Four-photon Rabi model with a Kerr term: can a converged truncation be trusted?

A doublet (σz = ±1, σ₊ = σ₋† = |↑⟩⟨↓|) couples to an untruncated oscillator a. In units of a's quantum,
H = a†a + 1.5σz + 0.018a†²a² + 0.01(a⁴ + a†⁴)(σ₊ + σ₋).
Among the states that H connects to |1,↓⟩ (one quantum), the lowest level seems to settle when a few are kept. Is that plateau the sector's ground energy?

Bounds are rounded outwards (lower ones down, upper ones up).

a⁴σ₊ annihilates |1,↓⟩, and a†⁴σ₊ and a†⁴σ₋ alternately generate |1,↓⟩, |5,↑⟩, |9,↓⟩, |13,↑⟩, |17,↓⟩, …. In this chain d(n) = ⟨n|H|n⟩ and β(n) = ⟨n−1|H|n⟩², counting sites from 0.
|8j+1,↓⟩: d(2j) = (8j+1) − 1.5 + 0.018(8j+1)(8j) = 1.152j² + 8.144j − 0.5, β(2j) = 0.0001(8j+1)(8j)(8j−1)(8j−2).
|8j+5,↑⟩: d(2j+1) = (8j+5) + 1.5 + 0.018(8j+5)(8j+4) = 1.152j² + 9.296j + 6.86, β(2j+1) = 0.0001(8j+5)(8j+4)(8j+3)(8j+2).
Thus d = −0.5, 6.86, 8.796, 17.308, 20.396, 30.06, 34.3, 45.116, … and β = 0, 0.012, 0.3024, 1.716, 5.712, 14.364, 30.36, 57.0024, ….

Cut after sites 1, 2, 3, 4, 6 and 8, the chain gives the upper bounds −0.50163007, −0.50163730, −0.50163738, −0.50163738, −0.50163738 and −0.50163738.

Further along, a flat wave of alternating sign has about this energy:
n | (d(n) + d(n+1))/2 | β(n+1) | β(n+2) | mean d minus both √β
2 | 13.052 | 1.716 | 5.712 | 9.35
4 | 25.228 | 14.364 | 30.36 | 15.9
10 | 75.58 | 357.588 | 508.5024 | 34.1
20 | 205.58 | 4859.484 | 5859.9024 | 59.3
40 | 638.38 | 71454.636 | 78708.3024 | 90.5
100 | 3319.18 | 2650742.172 | 2757426.3024 | 30.5
200 | 12395.18 | 41681356.332 | 42517572.3024 | −581
400 | 47827.18 | 661112600.652 | 667734024.3024 | −3725
1000 | 292363.18 | 25689713661.612 | 25792536660.3024 | −28517

Far out, d grows as 1.152j² and √β as 0.64j². Put the amplitudes 1, −1, … on the 20 sites from n = 2j, which have 19 links between them. The energy is (Σd − 2Σ√β)/20:
j | Σd | Σ√β ≥ | energy ≤
20 | 18356.24 | 7653 | 152.6
100 | 270081.04 | 133995.4 | 104.6
200 | 999457.04 | 510803.4 | −1107.4
400 | 3840609.04 | 1994019.4 | −7371.4
2000 | 92925025.04 | 48880547.4 | −241803.4
Its leading term is (1.152 − 38·0.64/20)j² ≈ −0.0640j², which tends to −∞. So H has no lower bound in this sector, and −0.50163738 is not a ground-state energy.

Longer cuts give −0.50163738 after site 90, −44.35 after site 150 and −1407 after site 300.